A lower bound on the ¹S energy of Zn²⁶⁺ from three moments of the distance between electrons

In Zn²⁶⁺, N = 4 electrons move around a fixed nucleus of charge Z = 30. In atomic units their nonrelativistic Hamiltonian is H = Σ h_i + Σ 1/r_ij, with h = −½∇² − Z/r and the second sum over the 6 pairs. We bound E, the lowest energy with total spin S = 0, orbital angular momentum L = 0 and even parity, in the continuum and not just in a basis set. H conserves those and the z components of S and L, so we fix them all. States and levels of H always mean those of this sector. Working is shown rounded, but the final bounds have been verified in interval arithmetic from the exact integrals. Bounds on E are rounded outwards, and the windows between them come from the printed numbers. Some other working uses unrounded values, so its last digits may not match, and a number printed as zero may only be small.

Shells and pairs
The levels of h are −Z²/2n², which is −450 for the K shell (1s) and −112.5 for the L shell (2s and 2p). Call everything orthogonal to them external, or X. There h ≥ −Z²/18 = −50.0. The lowest occupation of the shells is K²L², with a one-electron energy of −(5/4)Z² = −1125. It has two ¹S terms, from the configurations A = 1s² 2s² and B = 1s² 2p².

The mean of any function of r₁₂ in a pair state is a combination of the direct and exchange radial integrals F^k and G^k of its k-th Legendre component. For Z = 1 these are:
integral | r₁₂ | 1/r₁₂ | 1/r₁₂²
F⁰(1s,1s) | 35/16 | 5/8 | 2/3
F⁰(1s,2s) | 1007/162 | 17/81 | 0.09007
G⁰(1s,2s) | −896/19683 | 16/729 | 512/10935
F⁰(1s,2p) | 2549/486 | 59/243 | 0.08833
G¹(1s,2p) | −896/2187 | 112/2187 | 256/3645
F⁰(2s,2s) | 2167/256 | 77/512 | 4/105
G¹(2s,2p) | −837/256 | 45/512 | 3/56
F⁰(2p,2p) | 1815/256 | 93/512 | 11/210
F²(2p,2p) | −165/256 | 45/512 | 2/21

They scale as 1/Z, Z and Z². Here are the pair states at Z = 30, with the mean number of pairs that the ¹S terms have in each.
pair | number in A | number in B | integrals | ⟨r₁₂⟩ | ⟨1/r₁₂⟩ | ⟨1/r₁₂²⟩
1s² ¹S | 1 | 1 | F⁰ | 0.07292 | 18.75 | 600.0
1s2s ¹S | 1 | 0 | F⁰ + G⁰ | 0.2057 | 6.955 | 123.2
1s2s ³S | 3 | 0 | F⁰ − G⁰ | 0.2087 | 5.638 | 38.92
1s2p ¹P° | 0 | 1 | F⁰ + (1/3)G¹ | 0.1703 | 7.796 | 100.6
1s2p ³P° | 0 | 3 | F⁰ − (1/3)G¹ | 0.1794 | 6.772 | 58.43
2s² ¹S | 1 | 0 | F⁰ | 0.2822 | 4.512 | 34.29
2p² ¹S | 0 | 1 | F⁰ + (2/5)F² | 0.2277 | 6.504 | 81.43
The pairs 2s² ¹S and 2p² ¹S have the same symmetry. The element between them, −G¹(2s,2p)/√3, is 0.06292 for r₁₂, −1.522 for 1/r₁₂ and −27.84 for 1/r₁₂². That is all that connects A and B.

The upper bound
Summed over the pairs, the repulsion is 18.75 + 6.955 + 3·5.638 + 4.512 = 47.1 in A, likewise 53.4 in B, and −1.5 between them. The lower eigenvalue of that matrix is 46.8, so the hydrogenic state has the energy −1078.2. With Z − q in place of Z in its orbitals, it has −(5/4)(Z² − q²) + 1.559(Z − q). That is least at q = 0.624, and gives E ≤ −1078.7. Hydrogenic orbitals with the separate charges 29.7 for 1s and 28.8 for 2s, made orthogonal in order of n, give E ≤ −1078.5 from A alone, which is no better.

A first lower bound
Bazley's inequality says that 1/r₁₂ ≥ Π(Π r₁₂ Π)⁻¹Π for any projector Π on pair states. For each pair we may choose Π according to where the other electrons are, since that commutes with everything that acts on the pair. Take Π to project on the KK, KL or LL pair states, whichever makes the number of K electrons 2. The resulting Hamiltonian conserves the occupation of the shells. With two K electrons, each pair within the K and L shells keeps a repulsion of 1/⟨r₁₂⟩. The exception is 2s² ¹S with 2p² ¹S, whose 2 × 2 matrix has to be inverted. That gives them 3.777 and 4.679, with −1.044 between them. All other pairs keep nothing.

In K²L² the repulsion kept is 13.71 + 4.862 + 3·4.791 + 3.777 = 36.7 in A, likewise 41.0 in B, and −1.0 between them. The lower eigenvalue of that matrix is 36.5, which gives an energy of −1088.5. In K²LX, the K and L electrons must have spin 1/2. Of such terms, 1s² 2s ²S keeps the least repulsion, 13.71 + (1/2)·4.862 + (3/2)·4.791 = 23.3. In the same way, each other occupation that occurs in the sector has a floor under its energy.
occupation | one-electron energy ≥ | lowest term | repulsion kept | floor
K²LX | −1062.5 | 1s² 2s ²S | 23.3 | −1039.2
K²X² | −1000.0 | 1s² ¹S | 13.7 | −986.3
KL³ | −787.5 | – | 0 | −787.5
KL²X | −725.0 | – | 0 | −725.0
KLX² | −662.5 | – | 0 | −662.5
L⁴ | −450.0 | – | 0 | −450.0
L³X | −387.5 | – | 0 | −387.5
L²X² | −325.0 | – | 0 | −325.0
Of the remaining occupations that symmetry doesn't rule out, KX³ has the lowest floor, −600.0.
Every floor is higher, so E ≥ −1088.6.

Spending the spare energy
The other occupations have energy to spare, and we can trade it for more repulsion in the lowest one. Write V = 1/r₁₂, W = Π(Π r₁₂ Π)⁻¹Π and Q = 1 − Π. Bazley's inequality loses Δ = ΠVΠ − W. For any operator Y, expanding (1 − r₁₂Y)†V(1 − r₁₂Y) ≥ 0 gives V ≥ Y + Y† − Y†r₁₂Y. With Y = (1 − τ)W + τVΠ, that is V ≥ ΠVΠ − (1 − τ)²Δ + τ(QVΠ + ΠVQ). The last term takes the pair out of Π, and we remove it by completing a square with any κ > 0:
V ≥ ΠVΠ − (1 − τ)²Δ − τ²σ²/κ − κQ, where σ² = ΠV²Π − (ΠVΠ)².
The best τ is Δκ/(Δκ + σ²), which recovers τΔ. In return, a pair that is outside Π now attracts with strength κ. We use this only where the other electrons' shells are those of K²L² less a pair in Π, with its own κ and τ for KK, KL and LL pairs, and keep Bazley's inequality elsewhere.

For example, 1s2s ³S has Δ = 5.638 − 1/0.2087 = 0.847 and σ² = 38.92 − 5.638² = 7.14. For small κ a class of pairs recovers about κΔ²/σ². Summed over the pairs:
pairs | Δ | σ² | Δ²/σ² in A
KK | 5.04 | 248 | 0.10
KL | 4.63 in A, 5.51 in B | 96.2 in A, 77.5 in B | 0.22
LL | 0.735 in A, 1.82 in B, −0.479 between | 11.6 in A, 36.8 in B, −11.1 between | 0.047

Each other occupation pays for every pair whose removal leaves the same shells as removing a pair from K²L². Its spare energy, the height of its floor above −1088.5, has to cover both that payment and the gain in the bound.
occupation | spare energy | payment
K²LX | 49.3 | 2κ_KL + κ_LL
K²X² | 102.2 | κ_LL
KL³ | 301.0 | 3κ_KK + 3κ_KL
KL²X | 363.5 | κ_KK + 2κ_KL
KLX² | 426.0 | κ_KL
L⁴ | 638.5 | 6κ_KK
L³X | 701.0 | 3κ_KK
L²X² | 763.5 | κ_KK

The occupation with the least to spare for each payment is K²LX. A unit of its spare energy buys at first 0.22/2 = 0.11 from KL pairs or 0.047 from LL pairs. It pays nothing for KK pairs, so only the other occupations limit κ_KK. We optimize the prices in several forms, to two digits, and note which occupation has the least left over.
form | κ_KK | κ_KL | κ_LL | least left over | gain
all equal | 15 | 15 | 15 | K²LX | 3.5
only KK pairs | 99 | 0 | 0 | KL³ | 3.4
only KK and KL pairs | 77 | 21 | 0 | KL³ | 5.4
only KK and LL pairs | 99 | 0 | 45 | KL³ | 3.8
all free | 79 | 19 | 5.2 | K²LX | 5.5

The proof
KK pairs: σ²/κ is 248/79 = 3.14, so take τ = 0.62 ≈ 5.04/(5.04 + 3.14). The loss is 0.38²·5.04 + 0.62²·3.14 = 1.94.
KL pairs: σ²/κ is 96.2/19 = 5.07, so take τ = 0.48 ≈ 4.63/(4.63 + 5.07). The loss is 0.52²·4.63 + 0.48²·5.07 = 2.42 in A, 2.43 in B.
LL pairs: σ²/κ is 11.6/5.2 = 2.23, so take τ = 0.25 ≈ 0.735/(0.735 + 2.23). The loss is 0.75²·0.735 + 0.25²·2.23 = 0.553 in A, 1.47 in B, −0.402 between.
So K²L² keeps a repulsion of 42.2 in A, 47.5 in B and −1.1 between them, with the lower eigenvalue 42.0, for an energy of −1083.0. After paying, the lowest other floors are −1039.2 − 2·19 − 5.2 = −1082.4 for K²LX, −787.5 − 3·79 − 3·19 = −1081.5 for KL³ and −986.3 − 5.2 = −991.5 for K²X².

Result
−1083.1 ≤ E ≤ −1078.7. The window of 4.4 is 9.4% of the hydrogenic state's repulsion, where Bazley's inequality alone left 9.9.